Ground-state phase diagram of the 3-state Potts model on the simple cubic lattice

The infinite simple cubic lattice consists of the integer points (x, y, z), with metric R² = x² + y² + z². Each site has one of 3 colours s, and H = Σ J δ(sᵢ, sⱼ), counting each pair once, with couplings labelled by symmetry class.

class | R² | example | pairs per site
1 | 1 | (0,0,0) to (1,0,0) | 3
2 | 2 | (0,0,0) to (1,1,0) | 6
4 | 4 | (0,0,0) to (2,0,0) | 3

Bound the ground-state energy per site, E₀, for all real J₁, J₂ and J₄.

With spatial averages P = ⟨δ(sᵢ, sⱼ)⟩, the energy per site is E = 3J₁P₁ + 6J₂P₂ + 3J₄P₄. An inequality that holds in every state of a small cluster can be averaged over all the cluster's symmetry images. That makes it a linear constraint on these moments in any configuration, periodic or not. Below, a, b, c, … are the values on a cluster's sites, in order, and brackets give the classes of their pairs.

On the straight row a (0,0,0), b (1,0,0), c (2,0,0) [ab, bc in class 1; ac in 4], weights 1, −1, 1 give ⟨Σ N²⟩ = 3 − 4P₁ + 2P₄ ≥ 1, or L₁ = 1 − 2P₁ + P₄ ≥ 0. Here N is the total weight of the sites of one colour, and 3 integers with a given sum have the least Σ N² when as equal as possible.
On the right triangle a (0,0,0), b (1,0,0), c (0,1,0) [ab, ac in 1; bc in 2], weights −1, 1, 1 give ⟨Σ N²⟩ = 3 − 4P₁ + 2P₂ ≥ 1, or L₂ = 1 − 2P₁ + P₂ ≥ 0.
On (0,0,0), (2,0,0), (1,1,0) [ac, bc in 2; ab in 4], weights 1, 1, −1 give ⟨Σ N²⟩ = 3 − 4P₂ + 2P₄ ≥ 1, or L₃ = 1 − 2P₂ + P₄ ≥ 0.
On the regular tetrahedron a (0,0,0), b (1,1,0), c (1,0,1), d (0,1,1) [all pairs in class 2], unit weights give ⟨Σ N²⟩ = 4 + 12P₂ ≥ 4+1+1, or L₄ = −1 + 6P₂ ≥ 0.
On the square a (0,0,0), b (1,0,0), c (0,1,0), d (1,1,0) [ab, ac, bd, cd in 1; ad, bc in 2], unit weights give ⟨Σ N²⟩ = 4 + 8P₁ + 4P₂ ≥ 4+1+1, or L₅ = −1 + 4P₁ + 2P₂ ≥ 0.
On the tetrahedron a (0,0,0), b (1,0,0), c (0,1,0), d (0,0,1) [ab, ac, ad in 1; bc, bd, cd in 2], weights −1, 1, 1, 1 give ⟨Σ N²⟩ = 4 − 6P₁ + 6P₂ ≥ 1+1, or L₆ = 1 − 3P₁ + 3P₂ ≥ 0.
On the centred octahedron a (0,0,−1), b (0,−1,0), c (−1,0,0), d (0,0,0), e (1,0,0), f (0,1,0), g (0,0,1) [ad, bd, cd, de, df, dg in 1; ab, ac, ae, af, bc, be, bg, cf, cg, ef, eg, fg in 2; ag, bf, ce in 4], weights 1, 1, 1, 2, 1, 1, 1 give ⟨Σ N²⟩ = 10 + 24P₁ + 24P₂ + 6P₄ ≥ 9+9+4, or L₇ = −2 + 4P₁ + 4P₂ + P₄ ≥ 0.
On the sites of L₇, weights 1, 1, 1, −1, 1, 1, 1 give ⟨Σ N²⟩ = 7 − 12P₁ + 24P₂ + 6P₄ ≥ 4+4+1, or L₈ = −1 − 6P₁ + 12P₂ + 3P₄ ≥ 0.
On the sites of L₇, unit weights give ⟨Σ N²⟩ = 7 + 12P₁ + 24P₂ + 6P₄ ≥ 9+4+4, or L₉ = −5 + 6P₁ + 12P₂ + 3P₄ ≥ 0.
On the sites of L₇, weights 1, 1, 1, −2, 1, 1, 1 give ⟨Σ N²⟩ = 10 − 24P₁ + 24P₂ + 6P₄ ≥ 4+1+1, or L₁₀ = 2 − 12P₁ + 12P₂ + 3P₄ ≥ 0.
On the sites of L₇, weights 1, 1, 1, −4, 1, 1, 1 give ⟨Σ N²⟩ = 22 − 48P₁ + 24P₂ + 6P₄ ≥ 1+1, or L₁₁ = 10 − 24P₁ + 12P₂ + 3P₄ ≥ 0.

These, with the obvious P₁ ≥ 0, P₄ ≥ 0 and 1 − P₄ ≥ 0, enclose a polytope with 17 vertices. As E is linear, its least value at a vertex bounds E₀ from below.

vertex | k with Lₖ = 0 | P₁ | P₂ | P₄ | E
I | 1, 2, 3 | 1 | 1 | 1 | 3J₁ + 6J₂ + 3J₄
II | 2, 6 | 2/3 | 1/3 | 1 | 2J₁ + 2J₂ + 3J₄
III | 3 | 0 | 1 | 1 | 6J₂ + 3J₄
IV | 2, 6, 10, 11 | 2/3 | 1/3 | 2/3 | 2J₁ + 2J₂ + 2J₄
V | 4, 8, 9 | 1/3 | 1/6 | 1/3 | J₁ + J₂ + J₄
VI | 3, 5, 7 | 0 | 1/2 | 0 | 3J₂
VII | 1, 2, 11 | 5/6 | 2/3 | 2/3 | (5J₁ + 8J₂ + 4J₄)/2
VIII | 1, 3 | 1/2 | 1/2 | 0 | (3J₁ + 6J₂)/2
IX | 4, 6 | 1/2 | 1/6 | 1 | (3J₁ + 2J₂ + 6J₄)/2
X | 4, 5 | 1/6 | 1/6 | 1 | (J₁ + 2J₂ + 6J₄)/2
XI | 4, 6, 8, 10 | 1/2 | 1/6 | 2/3 | (3J₁ + 2J₂ + 4J₄)/2
XII | 7, 9 | 1/6 | 1/3 | 0 | (J₁ + 4J₂)/2
XIII | 5 | 0 | 1/2 | 1 | 3J₂ + 3J₄
XIV | 1, 10, 11 | 2/3 | 5/12 | 1/3 | (4J₁ + 5J₂ + 2J₄)/2
XV | 1, 8, 10 | 1/2 | 1/3 | 0 | (3J₁ + 4J₂)/2
XVI | 8, 9 | 1/3 | 1/4 | 0 | (2J₁ + 3J₂)/2
XVII | 4, 5, 7, 9 | 1/6 | 1/6 | 2/3 | (J₁ + 2J₂ + 4J₄)/2

Periodic structures realize these:
I: colour 1 everywhere.
II: colour 1 where z ≡ 0 mod 2; otherwise colour 2 (2-site cell).
III: colour 1 where x + y + z ≡ 0 mod 2; otherwise colour 2 (2-site cell).
IV: colour 1 where z ≡ 0 mod 3; colour 2 for 2; otherwise colour 3 (3-site cell).
V: colour 1 where y − z ≡ 0 mod 3; colour 2 for 2; otherwise colour 3 (3-site cell).
VI: colour 1 where x + y − z ≡ 0 mod 3; colour 2 for 1; otherwise colour 3 (3-site cell).
VII: colour 1 where z ≡ 0, 1 mod 4; otherwise colour 2 (4-site cell).
VIII: colour 1 where x + y − z ≡ 0, 1 mod 4; otherwise colour 2 (4-site cell).
IX: colour 1 at (0,0,0); colour 2 at (0,1,0); otherwise colour 3, with periods (1,0,0), (0,2,0), (0,0,2) (4-site cell).
X: colour 1 at (0,0,0); colour 2 at (0,1,0); otherwise colour 3, with periods (1,1,1), (1,−1,1), (−1,1,1) (4-site cell).
XI: colour 1 where 3y + z ≡ 0, 1 mod 6; colour 2 for 4, 5; otherwise colour 3 (6-site cell).
XII: colour 1 where 2x + 2y − z ≡ 0, 1 mod 6; colour 2 for 4, 5; otherwise colour 3 (6-site cell).
XIII: colour 1 at (0,0,0), (1,1,1); colour 2 at (1,0,0), (0,1,0), (0,0,1); otherwise colour 3, with periods (2,0,0), (0,2,0), (0,0,2) (8-site cell).
XIV: colour 1 where 3y + 2z ≡ 0, 1, 3, 10 mod 12; colour 2 for 6, 8, 9, 11; otherwise colour 3 (12-site cell).
XV: colour 1 where 2x + 3y − 2z ≡ 0, 1, 3, 10 mod 12; colour 2 for 6, 8, 9, 11; otherwise colour 3 (12-site cell).
XVI: colour 1 where 4x + 3y − 2z ≡ 0, 1, 3, 10 mod 12; colour 2 for 2, 4, 5, 7; otherwise colour 3 (12-site cell).
XVII: colour 1 where 5x + 6y − z ≡ 0, 1, 3, 10 mod 12; colour 2 for 2, 4, 5, 7; otherwise colour 3 (12-site cell).

As all 17 are realized, the bound is always exact. A realized vertex is a ground state wherever no adjacent vertex (in brackets) is lower, for example:
XI: J₁ + 2J₂ ≥ 0 (IV), J₁ + 2J₄ ≤ 0 (V), J₄ ≥ 0 (IX), J₂ ≥ 2J₄ (XV).
XII: 2J₂ ≥ J₁ (VI), J₁ ≥ J₂ (XVI), 2J₄ ≥ J₂ (XVII).
XIII: J₂ ≥ 0 (III), J₄ ≤ 0 (VI), J₁ ≥ 4J₂ (X).
XIV: 2J₄ ≥ J₂ (IV), J₁ + 3J₂ + 2J₄ ≥ 0 (VII), J₁ + J₂ + 2J₄ ≤ 0 (XV).
XV: J₂ ≥ 0 (VIII), 2J₄ ≥ J₂ (XI), J₁ + J₂ + 2J₄ ≥ 0 (XIV), J₁ + J₂ ≤ 0 (XVI).
XVI: 2J₄ ≥ J₂ (V), J₂ ≥ J₁ (XII), J₁ + J₂ ≥ 0 (XV).
XVII: J₁ ≥ 2J₄ (V), 4J₂ ≥ J₁ + 4J₄ (VI), J₄ ≥ 0 (X), J₂ ≥ 2J₄ (XII).

The last table starts from the box in which each moment has its own range, and admits the Lₖ by cluster size. It counts the region's vertices and those that a structure realizes. The searches whose results were kept took 0.09 s, with candidate clusters and inequalities already listed.

inequalities | vertices | realized | relative volume
none | 8 | 2 | 2.81
up to 3 sites | 8 | 4 | 1.40
up to 4 sites | 11 | 8 | 1.06
up to 7 sites | 17 | 17 | 1.00